20 free fermions in a polyomino of 14 squares

· · A B C D
E F G H I J
K L M N · ·

A to N are unit squares. Spinless fermions fill the lowest 20 levels λₙ of the continuum −∇² in their union, which has hard walls. Bound each level and the total energy. Which level is sin πx sin πy?

Bounds are rounded outwards (lower ones down, upper ones up). Gaps and percentages come from the printed bounds.

With area 14, the Li–Yau bound on the sum is 2π×20²/14 ≥ 179.5. Cutting the region into rectangles, and freeing each side that isn't entirely wall, lowers every level. A rectangle's levels are π² times the sum of (half-waves/length)² along x and y:

piece | size | hard on | levels/π²
ABGHMN | 2×3 | bottom, top | 0 + (1/3)² = 1/9; (1/2)² + (1/3)² = 13/36; 0 + (2/3)² = 4/9; (1/2)² + (2/3)² = 25/36; 0 + 1 = 1; 1 + (1/3)² = 10/9; (1/2)² + 1 = 5/4; 1 + (2/3)² = 13/9; 0 + (4/3)² = 16/9; 1 + 1 = 2; too high: (1/2)² + (4/3)² = 73/36
CDIJ | 2×2 | right, bottom, top | (1/4)² + (1/2)² = 5/16; (3/4)² + (1/2)² = 13/16; (1/4)² + 1 = 17/16; (3/4)² + 1 = 25/16; (5/4)² + (1/2)² = 29/16; too high: (1/4)² + (3/2)² = 37/16
EFKL | 2×2 | left, bottom, top | (1/4)² + (1/2)² = 5/16; (3/4)² + (1/2)² = 13/16; (1/4)² + 1 = 17/16; (3/4)² + 1 = 25/16; (5/4)² + (1/2)² = 29/16; too high: (1/4)² + (3/2)² = 37/16

Hard partitions raise every level:

piece | size | levels/π²
AB | 2×1 | (1/2)² + 1 = 5/4; 1 + 1 = 2; too high: (3/2)² + 1 = 13/4
CDIJ | 2×2 | (1/2)² + (1/2)² = 1/2; (1/2)² + 1 = 5/4; 1 + (1/2)² = 5/4; 1 + 1 = 2; (1/2)² + (3/2)² = 5/2; (3/2)² + (1/2)² = 5/2; too high: 1 + (3/2)² = 13/4
EFGHKLMN | 4×2 | (1/4)² + (1/2)² = 5/16; (1/2)² + (1/2)² = 1/2; (3/4)² + (1/2)² = 13/16; (1/4)² + 1 = 17/16; (1/2)² + 1 = 5/4; 1 + (1/2)² = 5/4; (3/4)² + 1 = 25/16; (5/4)² + (1/2)² = 29/16; 1 + 1 = 2; (1/4)² + (3/2)² = 37/16; (1/2)² + (3/2)² = 5/2; (3/2)² + (1/2)² = 5/2; too high: (5/4)² + 1 = 41/16

Crouzeix–Raviart levels μₙ on triangles of diameter at most h give 1/λₙ ≤ 1/μₙ + (0.1893h)² (Liu). This proves λ₂₄ ≥ 26.8, which lets the Lehmann–Goerisch method turn 23 piecewise polynomial Ritz functions into lower bounds. Level by level, there are four lower bounds and two upper ones:

n | ≥ cut | ≥ enclosing 6×3 box | ≥ Liu | ≥ Lehmann | ≤ Ritz | ≤ partitioned
1 | 1.09 | 1.37 | 2.15 | 2.1677 | 2.1678 | 3.09
2 | 3.08 | 2.19 | 3.37 | 3.3867 | 3.3868 | 4.94
3 | 3.08 | 3.56 | 4.44 | 4.4657 | 4.4658 | 4.94
4 | 3.56 | 4.66 | 5.96 | 6.0007 | 6.0008 | 8.02
5 | 4.38 | 5.48 | 7.18 | 7.2663 | 7.2664 | 10.49
6 | 6.85 | 5.48 | 8.32 | 8.3926 | 8.3927 | 12.34
7 | 8.01 | 6.85 | 10.13 | 10.2340 | 10.2341 | 12.34
8 | 8.01 | 7.95 | 10.86 | 10.9740 | 10.9741 | 12.34
9 | 9.86 | 8.77 | 11.74 | 11.8671 | 11.8672 | 12.34
10 | 10.48 | 10.14 | 12.20 | 12.3369 | 12.3371 | 12.34
11 | 10.48 | 10.96 | 13.01 | 13.1889 | 13.1891 | 15.43
12 | 10.96 | 10.96 | 14.49 | 14.7017 | 14.7019 | 17.89
13 | 12.33 | 11.24 | 15.56 | 15.8180 | 15.8183 | 19.74
14 | 14.25 | 12.33 | 17.56 | 17.8609 | 17.8612 | 19.74
15 | 15.42 | 14.25 | 18.13 | 18.4177 | 18.4184 | 19.74
16 | 15.42 | 14.25 | 19.12 | 19.4345 | 19.4357 | 22.83
17 | 17.54 | 14.53 | 19.35 | 19.7391 | 19.7393 | 24.68
18 | 17.88 | 16.72 | 22.10 | 22.5385 | 22.5428 | 24.68
19 | 17.88 | 17.82 | 22.72 | 23.2032 | 23.2074 | 24.68
20 | 19.73 | 17.82 | 23.17 | 23.6294 | 23.6373 | 24.68

Below, bracketing sums the cut and partitioned columns, and the finer Liu row and the last row sum theirs. The other rows are separate runs. Rows with a polynomial degree use Lehmann–Goerisch and Ritz, on meshes that are plain or graded towards the re-entrant corners. Liu's totals are compared with the last upper bound.

method | size | total ≥ | total ≤ | gap/upper | time
bracketing | 3 and 3 pieces | 210 | 308 | 32% | –
Liu, h = 0.50 | 318 edges | 213.9 | – | 19% | 80 ms
Liu, h = 0.13 | 5304 edges | 261.5 | – | 1.6% | 0.8 s
degree 2 | 95 functions | no bound, as Ritz value 23 is 30.25 | 290.9 | – | 7 ms
degree 3 | 226 functions | 250 | 268 | 6.7% | 30 ms
degree 3, graded | 430 functions | 255 | 267 | 4.5% | 40 ms
degree 5, graded | 1816 functions | 265.623 | 265.645 | 0.0083% | 0.1 s

The function sin πx sin πy vanishes on every grid line, so 2π² = 19.739… is an exact level. Only the enclosure of λ₁₇ contains it, so it is that level, and simple. It has 14 nodal domains, where Courant's theorem allows 17.